Casimir inequalities for the spin-(1, ½, ½, ½, ½) Heisenberg chain of corner-sharing octahedra

Each cell n ∈ ℤ has spins aₙ, bₙ, cₙ, dₙ and fₙ of lengths 1, ½, ½, ½ and ½ (ħ = 1), and

H = Σₙ [4 (aₙ·bₙ + aₙ·cₙ + aₙ·dₙ + aₙ·fₙ + bₙ·aₙ₊₁ + cₙ·aₙ₊₁ + dₙ·aₙ₊₁ + fₙ·aₙ₊₁) + 3 (bₙ·cₙ + bₙ·dₙ + cₙ·fₙ + dₙ·fₙ)].

Bound the ground-state energy per cell, e, in exact rationals by adding angular momenta.

Bounds and percentage ranges are rounded outwards (lower ends down, upper ends up). The gap and percentages come from the printed bounds.

Averaged over n, let x = ⟨aₙ·bₙ + aₙ·cₙ + aₙ·dₙ + aₙ·fₙ + bₙ·aₙ₊₁ + cₙ·aₙ₊₁ + dₙ·aₙ₊₁ + fₙ·aₙ₊₁⟩/8 and y = ⟨bₙ·cₙ + bₙ·dₙ + cₙ·fₙ + dₙ·fₙ⟩/4, so that e = 32x + 12y. A block here is two groups of spins, with one coupling inside each and one between them. The pairs in a group of total length A add up to [A(A + 1) − Σs(s + 1)]/2, and groups of lengths A ≥ B have a scalar product in [−B(A + 1), AB]. A block's lowest level, averaged over its images under the lattice's symmetries, is a linear inequality on the means, and a linear program combines these.

Single bonds give x ≥ −1 and y ≥ −3/4, so e ≥ −32 − 9 = −41.

Blocks of three spins:
- b₁·(a₁ + a₂) ≥ −½×(2 + 1), so x ≥ −3/4 (the last optimum had −1).
- With b₁ + c₁ of length 0 or 1, a₁·(b₁ + c₁) + 2 b₁·c₁ is at least 0 − 3/2 = −3/2 or −2 + 1/2 = −3/2, so x + y ≥ −3/4 (was −7/4).
Then e = 20x + 12(x + y) ≥ −15 − 9 = −24. An optimal point is x = −3/4, y = 0.

Blocks of four spins:
- With b₁ + c₁ of length 0 or 1, (a₁ + a₂)·(b₁ + c₁) + 3 b₁·c₁ is at least 0 − 9/4 = −9/4 or −3 + 3/4 = −9/4, so 4x + 3y ≥ −9/4 (was −3).
Then e = 16x + 4(4x + 3y) ≥ −12 − 9 = −21. An optimal point is x = −3/4, y = 1/4. Such blocks of five gain nothing in x and y alone.

Blocks of six spins:
- a₂·(b₁ + c₁ + d₁ + f₁ + b₂) ≥ −1×(5/2 + 1), so x ≥ −7/10 (was −3/4).
Then e = 16x + 4(4x + 3y) ≥ −56/5 − 9 = −101/5 = −20.2. An optimal point is x = −7/10, y = 11/60.

Bring in the uncoupled p = ⟨bₙ·fₙ + cₙ·dₙ⟩/2, q = ⟨bₙ·fₙ₊₁ + cₙ·dₙ₊₁ + dₙ·cₙ₊₁ + fₙ·bₙ₊₁⟩/4, r = ⟨bₙ·cₙ₊₁ + bₙ·dₙ₊₁ + cₙ·bₙ₊₁ + cₙ·fₙ₊₁ + dₙ·bₙ₊₁ + dₙ·fₙ₊₁ + fₙ·cₙ₊₁ + fₙ·dₙ₊₁⟩/8 and t = ⟨bₙ·bₙ₊₁ + cₙ·cₙ₊₁ + dₙ·dₙ₊₁ + fₙ·fₙ₊₁⟩/4, which must cancel in the end:
- With b₁ + c₁ + d₁ + f₁ + b₂ of length ½, 3/2 or 5/2, 5 a₂·(b₁ + c₁ + d₁ + f₁ + b₂) + 2 (b₁·c₁ + b₁·d₁ + b₁·f₁ + b₁·b₂ + c₁·d₁ + c₁·f₁ + c₁·b₂ + d₁·f₁ + d₁·b₂ + f₁·b₂) is at least −5 − 3 = −8, −25/2 + 0 = −25/2 or −35/2 + 5 = −25/2, so 25x + 8y + 4p + 2q + 4r + 2t ≥ −25/2.
- With d₁ + f₁ of length 0 or 1, −2 b₂·(d₁ + f₁) + d₁·f₁ is at least 0 − 3/4 = −3/4 or −1 + 1/4 = −3/4, so y − 2q − 2r ≥ −3/4.
- With b₁ + c₁ of length 0 or 1, −2 b₂·(b₁ + c₁) + b₁·c₁ is at least 0 − 3/4 = −3/4 or −1 + 1/4 = −3/4, so y − 2r − 2t ≥ −3/4.
- c₁·d₁ ≤ ½×½, so p ≤ 1/4.
Then e = 2x + (6/5)(25x + 8y + 4p + 2q + 4r + 2t) + (6/5)(y − 2q − 2r) + (6/5)(y − 2r − 2t) − (24/5)p ≥ −7/5 − 15 − 9/10 − 9/10 − 6/5 = −97/5 = −19.4. An optimal point is x = −7/10, y = 1/4, p = 1/4, q = 1/4, r = 1/4, t = 1/4.

All two-group blocks of up to six among nine consecutive spins (ordered a₁, b₁, c₁, d₁, f₁, a₂, …), with 10 unknowns, stay at −97/5. The uncoupled p, q, r and t were picked with hindsight, by trying subsets of the means in this program's certificate.

From above, take products of blocks in which two groups at full length are coupled to their least total spin. The projection theorem gives the moments, and a bond between blocks has their product. Periods of 1 and 2 cells were searched.
- Single spins, repeated every cell: point a₁ up and b₁, c₁, d₁, f₁ down. Then x = −1/2 and y = 1/4, so e ≤ −13.
- Pairs: nothing lower was found.
- Up to four spins: nothing lower was found.

Numerically, weighted clusters of 11 spins certify e ≥ −16.994 (1 s for the best cluster tried), and a matrix-product state of bond dimension 32 certifies e ≤ −16.575 (1 s). The gap between the rational bounds −97/5 and −13 is 6.40, about 39% of |e| ≈ 16.575. By the numerical bounds, the rational lower bound's own error is 37 to 45% of that gap.

The matrix-product state has x = −0.6117, y = 0.2500, p = 0.2500, q = 0.2292, r = 0.2292 and t = 0.2292 (uncertified). Its excess over −97/5 is the sum of each inequality's slack times its multiplier:

inequality | slack | multiplier | product
x ≥ −7/10 | 0.0883 | 2 | 0.1766
25x + 8y + 4p + 2q + 4r + 2t ≥ −25/2 | 2.0411 | 6/5 | 2.4493
y − 2q − 2r ≥ −3/4 | 0.0832 | 6/5 | 0.0998
y − 2r − 2t ≥ −3/4 | 0.0832 | 6/5 | 0.0998
p ≤ 1/4 | 0.0000 | 24/5 | 0.0000

These products, from the rounded means, add up to 2.8255.

With coupling J on the y bonds, e = 32x + 4Jy. Keep to coupled pairs. Other blocks then matter too:
- b₁·(c₁ + d₁) ≥ −½×(1 + 1), so y ≥ −1/2.

J | optimal x, y | e ≥
0 to 6 | −7/10, 11/60 | −112/5 + (11/15)J
6 to 16 | −3/16, −1/2 | −6 − 2J